Proving Temple's hypothesis for ¹A₁g, ³E₁u and ¹E₁u in two electrons on six charges 3/4 (regular hexagon, R = 2.5 bohr)

Two electrons move in the continuum around fixed point charges: X(1), X(2), X(3), X(4), X(5) and X(6) go round a regular hexagon of side R, where R = 2.5. In atomic units Ĥ = h₁ + h₂ + 1/r₁₂, with h = −∇²/2 − (3/4)/r_X(1) − (3/4)/r_X(2) − (3/4)/r_X(3) − (3/4)/r_X(4) − (3/4)/r_X(5) − (3/4)/r_X(6). Energies omit the Coulomb energy among the centres, 6·(9/16)/2.5 + 6·(9/16)/4.33 + 3·(9/16)/5 ≈ 2.467. The point group is D6h, with X(1) at (2.50, 0, 0) and the others placed by symmetry. In each of the sectors ¹A₁g (totally symmetric), ³E₁u (transforming like x) and ¹E₁u, the levels are E₀ ≤ E₁ ≤ …, with each multiplet counted once. How much repulsion must a bound on E₁ keep for Temple's inequality to bound E₀?

Bounds are rounded outwards (lower ones and ρ down, upper ones up). Gaps and widths come from the printed numbers, and the gaps are rounded up.

For a normalized ψ of K symmetrized correlated Gaussians, λ = ⟨Ĥ⟩ is an upper bound and r = (Ĥ − λ)ψ is the residual. If λ < ρ ≤ E₁, then (Ĥ − E₀)(Ĥ − ρ) ≥ 0, which gives Temple's E₀ ≥ λ − ‖r‖²/(ρ − λ). Even with half its kinetic energy, h is certified to stay above −1.96. So with T the electrons' kinetic energy and any s > 0, Ĥ + c ≥ (T + s)/2 for c = 3.92 + s/2. Dividing the product by Ĥ + c discounts the residual's short wavelengths, and gives the weighted bound E₀ ≥ λ − μ(ρ + c)/(ρ − λ) for a certified μ ≥ 2⟨r|(T + s)⁻¹|r⟩. Both norms are rounded up far enough to cover the rounding of λ.

The states of h below −0.52 are counted by the eigenvalues above 1 of its Birman–Schwinger kernel. Expanding that in 1224 Sturmians, with a bound on the rest, shows that eigenvalue number 24 is at most 0.965, so there are only 23: 4×a₁g + 3×e₁u + 2×e₂g + 3×a₂u + b₁u + e₁g + b₂u + e₂u. Gaussian orbitals |i⟩ approximate those, and e₁g + a₁g + b₁u + e₁u + b₂u more, marked °, allow for correlation. Bounds on their residuals prove h ≥ Σ eᵢ|i⟩⟨i| − 0.52(1 − P), where P projects on all 30. These are the main ones used below, with their radius about the centre of charge and their e:

orbital | √⟨r²⟩ | e
1a₁g | 2.37 | −1.5725
1e₁u | 2.75 | −1.3754
1e₂g | 3.13 | −1.0911
2a₁g | 3.4 | −0.9329
1b₁u | 3.5 | −0.8384
3a₁g | 4.1 | −0.7691
2e₁u | 4.9 | −0.7159
1b₂u | 4.2 | −0.6793
4e₁u° | 4.6 | −0.3996

Without repulsion a configuration has its bare energy, the sum of its e. A state with an electron outside P is only known to lie above −1.5725 − 0.52 = −2.0925, a ceiling on every bound from these orbitals. Bazley's projection restores part of the repulsion: by Cauchy–Schwarz, 1/r₁₂ is at least the operator that is (Q r₁₂ Q)⁻¹ on a set Q of configurations and 0 elsewhere, so that replacement lowers every level. A bound is set either by an eigenvalue of the matrix inside Q or by something left outside. Q starts from the lowest two configurations. Each later step adds the lowest one outside if that holds the bound down, and otherwise the one that gains most at that step. The first few give a certificate: with their bare energies D on a diagonal and a rounded matrix M ≥ Q r₁₂ Q, completing squares in D + M⁻¹ − x leaves as many negative ones as there are eigenvalues below x. That is done with the exact M⁻¹ and shown rounded, without terms under 0.0005, and rounding M and x can leave it a little below the table's row for the same configurations. The conclusions use each table's last row, and not these short certificates. Each table also shows how far below λ the two bounds on E₀ fall with that ρ, rounded up.

¹A₁g has 5·6/2 (a₁g⊗a₁g) + 4·5/2 (e₁u⊗e₁u) + 2·3/2 (e₂g⊗e₂g) + 3·4/2 (a₂u⊗a₂u) + 2·3/2 (b₁u⊗b₁u) + 2·3/2 (e₁g⊗e₁g) + 2·3/2 (b₂u⊗b₂u) + 1·2/2 (e₂u⊗e₂u) = 44 configurations. With K = 64 (38 s), λ = −2.7979541, ‖r‖² = 0.00772, s = 0.5, c = 4.17 and μ = 9.53×10⁻⁶.

added to Q | its bare energy | ρ set by | ρ | ρ − λ | Temple gap | weighted gap
nothing |  | (1e₁u)² | −2.751 | 0.0469541 | 0.165 | 0.0002881
(1a₁g)² | −1.5725 − 1.5725 = −3.1450 | (1e₁u)² | −2.751 | 0.0469541 | 0.165 | 0.0002881
(1e₁u)² | −1.3754 − 1.3754 = −2.7508 | 1a₁g 2a₁g | −2.506 | 0.2919541 | 0.0265 | 0.0000544
1a₁g 2a₁g | −1.5725 − 0.9329 = −2.5054 | Q's matrix | −2.409 | 0.3889541 | 0.0199 | 0.0000432
(1e₂g)² | −1.0911 − 1.0911 = −2.1822 | Q's matrix | −2.397 | 0.4009541 | 0.0193 | 0.0000422
1e₁u 2e₁u | −1.3754 − 0.7159 = −2.0913 | Q's matrix | −2.390 | 0.4079541 | 0.0190 | 0.0000416
1e₁u 4e₁u° | −1.3754 − 0.3996 = −1.7750 | Q's matrix | −2.388 | 0.4099541 | 0.0189 | 0.0000415
all 44 |  | Q's matrix | −2.376 | 0.4219541 | 0.0183 | 0.0000406

Dropping the repulsion already gives ρ > λ. For the first three, with x = −2.411:

rows of M | rows of M⁻¹, to four decimals | diagonal of D + M⁻¹ − x
3.10  −0.98  0.69 | 0.3630  0.0921  −0.0507 | −0.3710
−0.98  3.47  −0.71 | 0.0921  0.3235  0.0455 | −0.0163
0.69  −0.71  3.65 | −0.0507  0.0455  0.2924 | 0.1980

The quadratic form is about −0.371(v₁ − 0.248v₂ + 0.137v₃)² + 0.205(v₃ + 0.161v₂)² + 0.0013v₂². Outside Q nothing is below 1a₁g 3a₁g at −2.3416, so E₁ ≥ −2.411, against the table's −2.409.

³E₁u has 5·4 (a₁g⊗e₁u) + 4·2 (e₁u⊗e₂g) + 2·2 (e₂g⊗b₁u) + 2·2 (e₂g⊗b₂u) + 3·2 (a₂u⊗e₁g) + 2·1 (e₁g⊗e₂u) = 44 configurations. With K = 128 (150 s), λ = −2.6848772, ‖r‖² = 0.00465, s = 0.5, c = 4.17 and μ = 2.78×10⁻⁶.

added to Q | its bare energy | ρ set by | ρ | ρ − λ | Temple gap | weighted gap
nothing |  | 1e₁u 1e₂g | −2.467 | 0.2178772 | 0.0214 | 0.0000218
1a₁g 1e₁u | −1.5725 − 1.3754 = −2.9479 | 1e₁u 1e₂g | −2.467 | 0.2178772 | 0.0214 | 0.0000218
1e₁u 1e₂g | −1.3754 − 1.0911 = −2.4665 | 1e₁u 2a₁g | −2.309 | 0.3758772 | 0.0124 | 0.0000138
1e₁u 2a₁g | −1.3754 − 0.9329 = −2.3083 | 1a₁g 2e₁u | −2.289 | 0.3958772 | 0.0118 | 0.0000133
1a₁g 2e₁u | −1.5725 − 0.7159 = −2.2884 | Q's matrix | −2.198 | 0.4868772 | 0.00956 | 0.0000113
1e₂g 1b₁u | −1.0911 − 0.8384 = −1.9295 | Q's matrix | −2.194 | 0.4908772 | 0.00948 | 0.0000112
1e₂g 1b₂u | −1.0911 − 0.6793 = −1.7704 | Q's matrix | −2.190 | 0.4948772 | 0.00940 | 0.0000112
all 44 |  | Q's matrix | −2.182 | 0.5028772 | 0.00925 | 0.0000110

Dropping the repulsion already gives ρ > λ. For the first three, with x = −2.199:

rows of M | rows of M⁻¹, to four decimals | diagonal of D + M⁻¹ − x
4.06  −0.67  −0.78 | 0.2619  0.0412  0.0455 | −0.4870
−0.67  3.89  0.33 | 0.0412  0.2653  −0.0132 | −0.0022
−0.78  0.33  4.19 | 0.0455  −0.0132  0.2482 | 0.1389

The quadratic form is about −0.487(v₁ − 0.085v₂ − 0.093v₃)² + 0.143(v₃ − 0.065v₂)² + 0.0007v₂². Outside Q nothing is below 1a₁g 2e₁u at −2.2884, so E₁ ≥ −2.2884.

¹E₁u has 5·4 (a₁g⊗e₁u) + 4·2 (e₁u⊗e₂g) + 2·2 (e₂g⊗b₁u) + 2·2 (e₂g⊗b₂u) + 3·2 (a₂u⊗e₁g) + 2·1 (e₁g⊗e₂u) = 44 configurations. With K = 128 (120 s), λ = −2.5395504, ‖r‖² = 0.00723, s = 1, c = 4.42 and μ = 6.41×10⁻⁶.

added to Q | its bare energy | ρ set by | ρ | ρ − λ | Temple gap | weighted gap
nothing |  | 1e₁u 1e₂g | −2.467 | 0.0725504 | 0.0997 | 0.0001726
1a₁g 1e₁u | −1.5725 − 1.3754 = −2.9479 | 1e₁u 1e₂g | −2.467 | 0.0725504 | 0.0997 | 0.0001726
1e₁u 1e₂g | −1.3754 − 1.0911 = −2.4665 | 1e₁u 2a₁g | −2.309 | 0.2305504 | 0.0314 | 0.0000587
1e₁u 2a₁g | −1.3754 − 0.9329 = −2.3083 | 1a₁g 2e₁u | −2.289 | 0.2505504 | 0.0289 | 0.0000546
1a₁g 2e₁u | −1.5725 − 0.7159 = −2.2884 | Q's matrix | −2.165 | 0.3745504 | 0.0194 | 0.0000386
1e₂g 1b₁u | −1.0911 − 0.8384 = −1.9295 | Q's matrix | −2.158 | 0.3815504 | 0.0190 | 0.0000381
1e₂g 1b₂u | −1.0911 − 0.6793 = −1.7704 | Q's matrix | −2.155 | 0.3845504 | 0.0189 | 0.0000378
all 44 |  | Q's matrix | −2.145 | 0.3945504 | 0.0184 | 0.0000370

Dropping the repulsion already gives ρ > λ. For the first three, with x = −2.166:

rows of M | rows of M⁻¹, to four decimals | diagonal of D + M⁻¹ − x
2.67  −0.88  0.07 | 0.4055  0.0943  0.0050 | −0.3764
−0.88  3.81  −0.50 | 0.0943  0.2891  0.0367 | −0.0114
0.07  −0.50  3.76 | 0.0050  0.0367  0.2707 | 0.1284

The quadratic form is about −0.376(v₁ − 0.251v₂ − 0.013v₃)² + 0.129(v₃ + 0.295v₂)² + 0.0010v₂². Outside Q nothing is below 1a₁g 2e₁u at −2.2884, so E₁ ≥ −2.2884.

Below, E₀ is enclosed by λ and the smallest gap. Separate Ritz calculations bound E₁ from above. The width of E₀'s enclosure is given relative to the ionization energy (the ion's ground energy, from a separate trial function, less this level's upper bound: −1.572 + 2.797 = 1.225 for ¹A₁g, −1.572 + 2.684 = 1.112 for ³E₁u, −1.572 + 2.539 = 0.967 for ¹E₁u).

sector | leading configurations of E₀ → E₁ (uncertified) | E₀ | width | E₁ | E₁ − E₀
¹A₁g | (1a₁g)² (89%) → (1e₁u)² (80%) | [−2.7979947, −2.7979541] | 0.0033% | [−2.376, −2.360] | [0.421, 0.438]
³E₁u | 1a₁g 1e₁u (98%) → 1e₁u 1e₂g (95%) | [−2.6848882, −2.6848772] | 0.00099% | [−2.182, −2.171] | [0.502, 0.514]
¹E₁u | 1a₁g 1e₁u (87%) → 1e₁u 1e₂g (55%) | [−2.5395874, −2.5395504] | 0.0038% | [−2.145, −2.129] | [0.394, 0.411]

The second Ritz value of ψ's Gaussians, −2.357 in ¹A₁g and −2.125 in ¹E₁u, is above E₁ and would be a false ρ. The lowest triplet is ³E₁u, as the same methods give ³A₂g ≥ −2.4648, ³E₂g ≥ −2.3826, ³A₂u ≥ −2.3153 and at least −2.2579 in every other sector.